Order of two Bloch levels at k = (1/2, 0, 1/2) in a body-centred tetragonal lattice with space group I422

A particle in the infinite continuum has H = −∇² + V, with

V = −C₁ + C₂ + 0.6 C₃
C₁ = cos x cos y
C₂ = cos x cos z + cos y cos z
C₃ = sin 2x sin y sin z − sin x sin 2y sin z

The coordinates are the phases bᵢ·r of the conventional cell's reciprocal basis, so ∇² = ∂x² + ∂y² + 1.5∂z², with energies in units of ħ²b₁²/2m. Reciprocal vectors G = (h, j, l) have integer entries with h + j + l even, and |G|² = h² + j² + 1.5l².

At Bloch vector k = (1/2, 0, 1/2), sector A is odd under (x, y, z) → (−x, y, −z). Sector B is even under (−x, y, −z). Bound their lowest levels, E_A and E_B, and Δ = E_B − E_A.

Bounds are rounded outwards (lower ones down, upper ones up), and each term in a sum's upper bound is rounded up. Percentages and bounds on Δ come from the printed numbers.

Term by term V ≥ −(1×1 + 1×2 + 0.6×2) = −4.2, and subdividing the cell proves V ≥ v = −3.01.

Sector A has symmetrized waves of kinetic energy 0.625, 1.625, 1.625, …, of which 15 are needed.

function | kinetic energy t | mean square
f₁ = sin(x/2 + z/2) | 0.625 | 1/2
f₂ = sin(x/2 − z/2) cos y | 1.625 | 1/4
f₃ = sin(3x/2 − z/2) | 2.625 | 1/2
f₄ = sin(3x/2 + z/2) sin y | 3.625 | 1/4
f₅ = sin(3x/2 + z/2) cos y | 3.625 | 1/4
f₆ = sin(x/2 − 3z/2) | 3.625 | 1/2
f₇ = sin(x/2 + z/2) sin 2y | 4.625 | 1/4
f₈ = sin(x/2 + 3z/2) cos y | 4.625 | 1/4
f₉ = sin(3x/2 + 3z/2) | 5.625 | 1/2
f₁₀ = sin(3x/2 − z/2) sin 2y | 6.625 | 1/4
f₁₁ = sin(3x/2 − 3z/2) sin y | 6.625 | 1/4
f₁₂ = sin(5x/2 − z/2) sin y | 7.625 | 1/4
f₁₃ = sin(x/2 − 3z/2) sin 2y | 7.625 | 1/4
f₁₄ = sin(3x/2 + 3z/2) sin 2y | 9.625 | 1/4
f₁₅ = sin(5x/2 + 3z/2) sin y | 10.625 | 1/4

C₁f₁ = −(1/2) f₂ + (1/2) f₅
C₂f₁ = −(1/4) f₁ + (1/2) f₂ + (1/4) f₃ − (1/4) f₆ + (1/2) f₈ + (1/4) f₉
C₃f₁ = (1/4) f₄ − (1/4) f₇ − (1/4) f₁₀ − (1/4) f₁₁ + (1/4) f₁₂ + (1/4) f₁₃ + (1/4) f₁₄ − (1/4) f₁₅
Vf₁ = −0.25 f₁ + f₂ + 0.25 f₃ + 0.15 f₄ − 0.5 f₅ − 0.25 f₆ − 0.15 f₇ + 0.5 f₈ + 0.25 f₉ − 0.15 f₁₀ − 0.15 f₁₁ + 0.15 f₁₂ + 0.15 f₁₃ + 0.15 f₁₄ − 0.15 f₁₅

So f₁ has energy θ = 0.625 − 0.25 = 0.375, and squared couplings (after normalization) w₂ = 1²/2 = 0.5, w₃ = 0.25² = 0.0625, w₄ = 0.15²/2 = 0.01125, w₅ = 0.5²/2 = 0.125, w₆ = 0.25² = 0.0625, w₇ = 0.15²/2 = 0.01125, w₈ = 0.5²/2 = 0.125, w₉ = 0.25² = 0.0625, w₁₀ = 0.15²/2 = 0.01125, w₁₁ = 0.15²/2 = 0.01125, w₁₂ = 0.15²/2 = 0.01125, w₁₃ = 0.15²/2 = 0.01125, w₁₄ = 0.15²/2 = 0.01125 and w₁₅ = 0.15²/2 = 0.01125. W = V − v is nonnegative with mean 2.76 in f₁, so Cauchy–Schwarz gives W ≥ |Wf₁⟩⟨Wf₁|/⟨f₁, Wf₁⟩ (Aronszajn). This rank-one term lifts the lowest level of −∇² + v from −2.385 to at least E, for any E between that and the next level, −1.385, at which Σ w/(t + v − E) ≤ 2.76²/(E + 2.385) − 2.76. At E = −1.48 the left side is 0.5/0.095 + 0.0625/1.095 + 0.19875/2.095 + 0.13625/3.095 + 0.0625/4.095 + 0.0225/5.095 + 0.0225/6.095 + 0.01125/8.095 + 0.01125/9.095 ≤ 5.264 + 0.058 + 0.095 + 0.045 + 0.016 + 0.005 + 0.004 + 0.002 + 0.002 = 5.491 and the right is at least 5.657, so E_A ≥ −1.48. V averages −0.25 in f₂, so f₁ + u f₂ has energy (0.375 + u + 0.6875 u²)/(1 + 0.5 u²), and u = −0.73 gives E_A ≤ 0.01.

Sector B starts at t = 0.625, 1.625, 1.625, …, of which 15 are needed.

function | t | mean square
g₁ = cos(x/2 + z/2) | 0.625 | 1/2
g₂ = cos(x/2 − z/2) cos y | 1.625 | 1/4
g₃ = cos(3x/2 − z/2) | 2.625 | 1/2
g₄ = cos(3x/2 + z/2) cos y | 3.625 | 1/4
g₅ = cos(3x/2 + z/2) sin y | 3.625 | 1/4
g₆ = cos(x/2 − 3z/2) | 3.625 | 1/2
g₇ = cos(x/2 + z/2) sin 2y | 4.625 | 1/4
g₈ = cos(x/2 + 3z/2) cos y | 4.625 | 1/4
g₉ = cos(3x/2 + 3z/2) | 5.625 | 1/2
g₁₀ = cos(3x/2 − z/2) sin 2y | 6.625 | 1/4
g₁₁ = cos(3x/2 − 3z/2) sin y | 6.625 | 1/4
g₁₂ = cos(5x/2 − z/2) sin y | 7.625 | 1/4
g₁₃ = cos(x/2 − 3z/2) sin 2y | 7.625 | 1/4
g₁₄ = cos(3x/2 + 3z/2) sin 2y | 9.625 | 1/4
g₁₅ = cos(5x/2 + 3z/2) sin y | 10.625 | 1/4

C₁g₁ = (1/2) g₂ + (1/2) g₄
C₂g₁ = (1/4) g₁ + (1/2) g₂ + (1/4) g₃ + (1/4) g₆ + (1/2) g₈ + (1/4) g₉
C₃g₁ = −(1/4) g₅ + (1/4) g₇ − (1/4) g₁₀ + (1/4) g₁₁ + (1/4) g₁₂ − (1/4) g₁₃ + (1/4) g₁₄ − (1/4) g₁₅
Vg₁ = 0.25 g₁ + 0.25 g₃ − 0.5 g₄ − 0.15 g₅ + 0.25 g₆ + 0.15 g₇ + 0.5 g₈ + 0.25 g₉ − 0.15 g₁₀ + 0.15 g₁₁ + 0.15 g₁₂ − 0.15 g₁₃ + 0.15 g₁₄ − 0.15 g₁₅

Here θ = 0.625 + 0.25 = 0.875, and w₃ = 0.25² = 0.0625, w₄ = 0.5²/2 = 0.125, w₅ = 0.15²/2 = 0.01125, w₆ = 0.25² = 0.0625, w₇ = 0.15²/2 = 0.01125, w₈ = 0.5²/2 = 0.125, w₉ = 0.25² = 0.0625, w₁₀ = 0.15²/2 = 0.01125, w₁₁ = 0.15²/2 = 0.01125, w₁₂ = 0.15²/2 = 0.01125, w₁₃ = 0.15²/2 = 0.01125, w₁₄ = 0.15²/2 = 0.01125 and w₁₅ = 0.15²/2 = 0.01125. Now W has mean 3.26, and E = −1.39 lies between −2.385 and −1.385. The sum is 0.0625/1.005 + 0.19875/2.005 + 0.13625/3.005 + 0.0625/4.005 + 0.0225/5.005 + 0.0225/6.005 + 0.01125/8.005 + 0.01125/9.005 ≤ 0.063 + 0.100 + 0.046 + 0.016 + 0.005 + 0.004 + 0.002 + 0.002 = 0.238, against 3.26²/0.995 − 3.26 ≥ 7.421, so E_B ≥ −1.39. V averages 0 in g₄, so g₁ + u g₄ has energy (0.875 − 0.5 u + 1.8125 u²)/(1 + 0.5 u²), and u = 0.18 gives E_B ≤ 0.84.

So far −1.4 ≤ Δ ≤ 2.32, which leaves the order open. Now let P project on a sector's n functions of least kinetic energy, listed above or not. Ritz's upper bound ignores the rest. Schur's lower bound keeps the couplings to them, but lowers V to −3.01 among them. Aronszajn's lowers W = V + 3.01 ≥ 0 to WP(PWP)⁻¹PW, and also bounds the second level, which Temple's inequality needs.

sector | n | Ritz (upper) | Schur | Aronszajn | Temple | (upper − best lower)/splitting | time
A | 1 | 0.38 | −1.66 | −1.48 | no bound | 197% | 3 ms
A | 3 | 0.01 | −0.79 | −0.65 | no bound | 70% | 3 ms
A | 7 | −0.15 | −0.38 | −0.34 | −0.66 | 20% | 3 ms
A | 17 | −0.254 | −0.272 | −0.271 | −0.326 | 1.8% | 4 ms
A | 41 | −0.26582 | −0.26634 | −0.26632 | −0.27009 | 0.053% | 8 ms
A | 91 | −0.2662371 | −0.2662426 | −0.2662426 | −0.2663193 | 0.00058% | 20 ms
B | 1 | 0.88 | −1.39 | −1.39 | no bound | 240% | 4 ms
B | 3 | 0.88 | −0.51 | −0.44 | no bound | 140% | 3 ms
B | 7 | 0.76 | 0.52 | 0.55 | 0.09 | 22% | 3 ms
B | 17 | 0.689 | 0.673 | 0.673 | 0.587 | 1.7% | 6 ms
B | 41 | 0.67902 | 0.67862 | 0.67862 | 0.67327 | 0.042% | 11 ms
B | 91 | 0.6787071 | 0.6786997 | 0.6786998 | 0.6785224 | 0.00077% | 27 ms

Hence 0.9449369 ≤ Δ ≤ 0.9449497, and A is lower. Among all the levels at this k (uncertified), E_A is band 1 and E_B is band 2.

First-order perturbation theory gives Δ = 0.5. Second order gives 0.375 − 0.5/1 − 0.0625/2 − 0.19875/3 − 0.13625/4 − 0.0625/5 − 0.0225/6 − 0.0225/7 − 0.01125/9 − 0.01125/10 ≈ −0.2784 for A, which is provably too low, by about 1.3% of |Δ|. For B it gives 0.875 − 0.0625/2 − 0.19875/3 − 0.13625/4 − 0.0625/5 − 0.0225/6 − 0.0225/7 − 0.01125/9 − 0.01125/10 ≈ 0.7216, which is provably too high, by about 4.5% of |Δ|.

Against E_A ≈ −0.266, at n = 7 the Ritz value, −0.155, is 0.111 too high and the Schur bound, −0.375, is 0.109 too low. The omitted part of the state has mean kinetic energy 5.2 and mean potential −0.8 (uncertified), where the bound assumes −3.01. Giving every omitted function the least of their kinetic energies, 4.625, makes the Schur bound −0.425, which multiplies its error by 1.5. Using the floor −4.2 instead makes the Schur bound −0.574, which multiplies its error by 2.8.